Order of two Bloch levels at M in a hexagonal lattice with space group P6/mcc

A particle in the infinite continuum has H = −∇² + V, with

V = 0.4 C₁ − 0.3 C₂
C₁ = cos 2x + cos 2y + cos(2x − 2y)
C₂ = [cos(3x − 2y) − cos(3x − y) − cos(2x − 3y) + cos(2x + y) + cos(x − 3y) − cos(x + 2y)] cos z

The coordinates are the phases bᵢ·r of the cell's reciprocal basis, so ∇² = ∂x² + ∂x∂y + ∂y² + 1.5∂z², with energies in units of ħ²b₁²/2m. Reciprocal vectors G = (h, j, l) have integer entries, and |G|² = h² + hj + j² + 1.5l².

At Bloch vector k = (1/2, 0, 0), sector A is even under (x, y, z) → (x, y, −z), and odd under (−x, −x + y, z + π) and (−x, −y, z). Sector B is even under (−x, −x + y, z + π), (x, y, −z) and (x, x − y, z + π). Bound their lowest levels, E_A and E_B, and Δ = E_B − E_A.

Bounds are rounded outwards (lower ones down, upper ones up), and each term in a sum's upper bound is rounded up. Percentages and bounds on Δ come from the printed numbers.

Term by term V ≥ −(0.4×3 + 0.3×6) = −3, and subdividing the cell proves V ≥ v = −1.29.

Sector A has symmetrized waves of kinetic energy 0.25, 1.75, 2.25, …, of which eleven are needed.

function | kinetic energy t | mean square
f₁ = sin(x/2) | 0.25 | 1/2
f₂ = sin(3x/2) | 2.25 | 1/2
f₃ = sin(3x/2 − 2y) − sin(x/2 − 2y) | 3.25 | 1
f₄ = sin(5x/2 − 2y) + sin(x/2 + 2y) | 5.25 | 1
f₅ = sin(5x/2) | 6.25 | 1/2
f₆ = sin(5x/2 − y) cos z − sin(3x/2 + y) cos z | 6.25 | 1/2
f₇ = sin(5x/2 − 2y) cos z − sin(x/2 + 2y) cos z | 6.75 | 1/2
f₈ = sin(3x/2 − 3y) cos z | 8.25 | 1/4
f₉ = sin(5x/2 − 3y) cos z + sin(x/2 − 3y) cos z | 9.25 | 1/2
f₁₀ = sin(7x/2 − 2y) cos z − sin(3x/2 + 2y) cos z | 10.75 | 1/2
f₁₁ = sin(7x/2 − y) cos z − sin(5x/2 + y) cos z | 11.25 | 1/2

C₁f₁ = −(1/2) f₂ − (1/2) f₃ + (1/2) f₄ + (1/2) f₅
C₂f₁ = (1/2) f₆ − (1/2) f₇ + f₈ − (1/2) f₉ + (1/2) f₁₀ − (1/2) f₁₁
Vf₁ = −0.2 f₂ − 0.2 f₃ + 0.2 f₄ + 0.2 f₅ − 0.15 f₆ + 0.15 f₇ − 0.3 f₈ + 0.15 f₉ − 0.15 f₁₀ + 0.15 f₁₁

So f₁ has energy θ = 0.25, and squared couplings (after normalization) w₂ = 0.2² = 0.04, w₃ = 0.2²×2 = 0.08, w₄ = 0.2²×2 = 0.08, w₅ = 0.2² = 0.04, w₆ = 0.15² = 0.0225, w₇ = 0.15² = 0.0225, w₈ = 0.3²/2 = 0.045, w₉ = 0.15² = 0.0225, w₁₀ = 0.15² = 0.0225 and w₁₁ = 0.15² = 0.0225. W = V − v is nonnegative with mean 1.29 in f₁, so Cauchy–Schwarz gives W ≥ |Wf₁⟩⟨Wf₁|/⟨f₁, Wf₁⟩ (Aronszajn). This rank-one term lifts the lowest level of −∇² + v from −1.04 to at least E, for any E between that and the next level, 0.46, at which Σ w/(t + v − E) ≤ 1.29²/(E + 1.04) − 1.29. At E = 0.11 the left side is 0.04/0.85 + 0.08/1.85 + 0.08/3.85 + 0.0625/4.85 + 0.0225/5.35 + 0.045/6.85 + 0.0225/7.85 + 0.0225/9.35 + 0.0225/9.85 ≤ 0.048 + 0.044 + 0.021 + 0.013 + 0.005 + 0.007 + 0.003 + 0.003 + 0.003 = 0.147 and the right is at least 0.157, so E_A ≥ 0.11. V averages 0 in f₃, so f₁ + u f₃ has energy (0.25 − 0.8 u + 6.5 u²)/(1 + 2 u²), and u = 0.066 gives E_A ≤ 0.23.

Sector B starts at t = 0.25, 0.75, 1.75, …, of which ten are needed.

function | t | mean square
g₁ = cos(x/2) | 0.25 | 1/2
g₂ = cos(3x/2) | 2.25 | 1/2
g₃ = cos(3x/2 − 2y) + cos(x/2 − 2y) | 3.25 | 1
g₄ = cos(5x/2 − 2y) + cos(x/2 + 2y) | 5.25 | 1
g₅ = cos(5x/2) | 6.25 | 1/2
g₆ = cos(5x/2 − y) cos z − cos(3x/2 + y) cos z | 6.25 | 1/2
g₇ = cos(5x/2 − 2y) cos z − cos(x/2 + 2y) cos z | 6.75 | 1/2
g₈ = cos(5x/2 − 3y) cos z − cos(x/2 − 3y) cos z | 9.25 | 1/2
g₉ = cos(7x/2 − 2y) cos z − cos(3x/2 + 2y) cos z | 10.75 | 1/2
g₁₀ = cos(7x/2 − y) cos z − cos(5x/2 + y) cos z | 11.25 | 1/2

C₁g₁ = (1/2) g₂ + (1/2) g₃ + (1/2) g₄ + (1/2) g₅
C₂g₁ = −(1/2) g₆ + (1/2) g₇ − (1/2) g₈ + (1/2) g₉ − (1/2) g₁₀
Vg₁ = 0.2 g₂ + 0.2 g₃ + 0.2 g₄ + 0.2 g₅ + 0.15 g₆ − 0.15 g₇ + 0.15 g₈ − 0.15 g₉ + 0.15 g₁₀

Here θ = 0.25, and w₂ = 0.2² = 0.04, w₃ = 0.2²×2 = 0.08, w₄ = 0.2²×2 = 0.08, w₅ = 0.2² = 0.04, w₆ = 0.15² = 0.0225, w₇ = 0.15² = 0.0225, w₈ = 0.15² = 0.0225, w₉ = 0.15² = 0.0225 and w₁₀ = 0.15² = 0.0225. Now W has mean 1.29, and E = −0.55 lies between −1.04 and −0.54. The sum is 0.04/1.51 + 0.08/2.51 + 0.08/4.51 + 0.0625/5.51 + 0.0225/6.01 + 0.0225/8.51 + 0.0225/10.01 + 0.0225/10.51 ≤ 0.027 + 0.032 + 0.018 + 0.012 + 0.004 + 0.003 + 0.003 + 0.003 = 0.102, against 1.29²/0.49 − 1.29 ≥ 2.106, so E_B ≥ −0.55. V averages 0 in g₃, so g₁ + u g₃ has energy (0.25 + 0.8 u + 6.5 u²)/(1 + 2 u²), and u = −0.066 gives E_B ≤ 0.23.

So far −0.78 ≤ Δ ≤ 0.12, which leaves the order open. Now let P project on a sector's n functions of least kinetic energy, listed above or not. Ritz's upper bound ignores the rest. Schur's lower bound keeps the couplings to them, but lowers V to −1.29 among them. Aronszajn's lowers W = V + 1.29 ≥ 0 to WP(PWP)⁻¹PW, and also bounds the second level, which Temple's inequality needs.

sector | n | Ritz (upper) | Schur | Aronszajn | Temple | (upper − best lower)/splitting | time
A | 1 | 0.25 | 0.10 | 0.12 | −1.65 | 3204% | 4 ms
A | 4 | 0.231 | 0.142 | 0.148 | −0.039 | 2046% | 3 ms
A | 9 | 0.195 | 0.165 | 0.166 | 0.052 | 715% | 3 ms
A | 20 | 0.1746 | 0.1699 | 0.1700 | 0.1413 | 113% | 5 ms
A | 44 | 0.17063 | 0.17051 | 0.17051 | 0.16896 | 3.0% | 9 ms
A | 100 | 0.1705200 | 0.1705183 | 0.1705183 | 0.1704821 | 0.042% | 28 ms
A | 224 | 0.17051842 | 0.17051840 | 0.17051840 | 0.17051835 | 0.00049% | 0.1 s
B | 1 | 0.25 | −0.55 | −0.55 | no bound | 2.0×10⁴% | 5 ms
B | 3 | 0.25 | 0.11 | 0.12 | −0.68 | 3204% | 5 ms
B | 8 | 0.209 | 0.163 | 0.165 | −0.327 | 1084% | 5 ms
B | 18 | 0.1821 | 0.1735 | 0.1737 | 0.0170 | 207% | 7 ms
B | 41 | 0.174666 | 0.174568 | 0.174569 | 0.170960 | 2.4% | 13 ms
B | 93 | 0.1745783 | 0.1745758 | 0.1745759 | 0.1744283 | 0.059% | 34 ms
B | 207 | 0.17457600 | 0.17457599 | 0.17457599 | 0.17457576 | 0.00025% | 0.1 s

Hence 0.00405757 ≤ Δ ≤ 0.00405760, and A is lower. Among all the levels at this k (uncertified), E_A is band 1 and E_B is band 2.

First-order perturbation theory gives Δ = 0, missing the splitting. Second order gives 0.25 − 0.04/2 − 0.08/3 − 0.08/5 − 0.0625/6 − 0.0225/6.5 − 0.045/8 − 0.0225/9 − 0.0225/10.5 − 0.0225/11 ≈ 0.16114 for A, which is provably too low, by about 231% of |Δ|. For B it gives 0.25 − 0.04/2 − 0.08/3 − 0.08/5 − 0.0625/6 − 0.0225/6.5 − 0.0225/9 − 0.0225/10.5 − 0.0225/11 ≈ 0.16677, which is provably too low, by about 192% of |Δ|.

Against E_A ≈ 0.17052, at n = 9 the Ritz value, 0.19479, is 0.02427 too high and the Schur bound, 0.16533, is 0.00519 too low. The omitted part of the state has mean kinetic energy 7.5 and mean potential −0.04 (uncertified), where the bound assumes −1.29. Giving every omitted function the least of their kinetic energies, 6.25, makes the Schur bound 0.15580, which multiplies its error by 2.8. Using the floor −3 instead makes the Schur bound 0.15309, which multiplies its error by 3.4.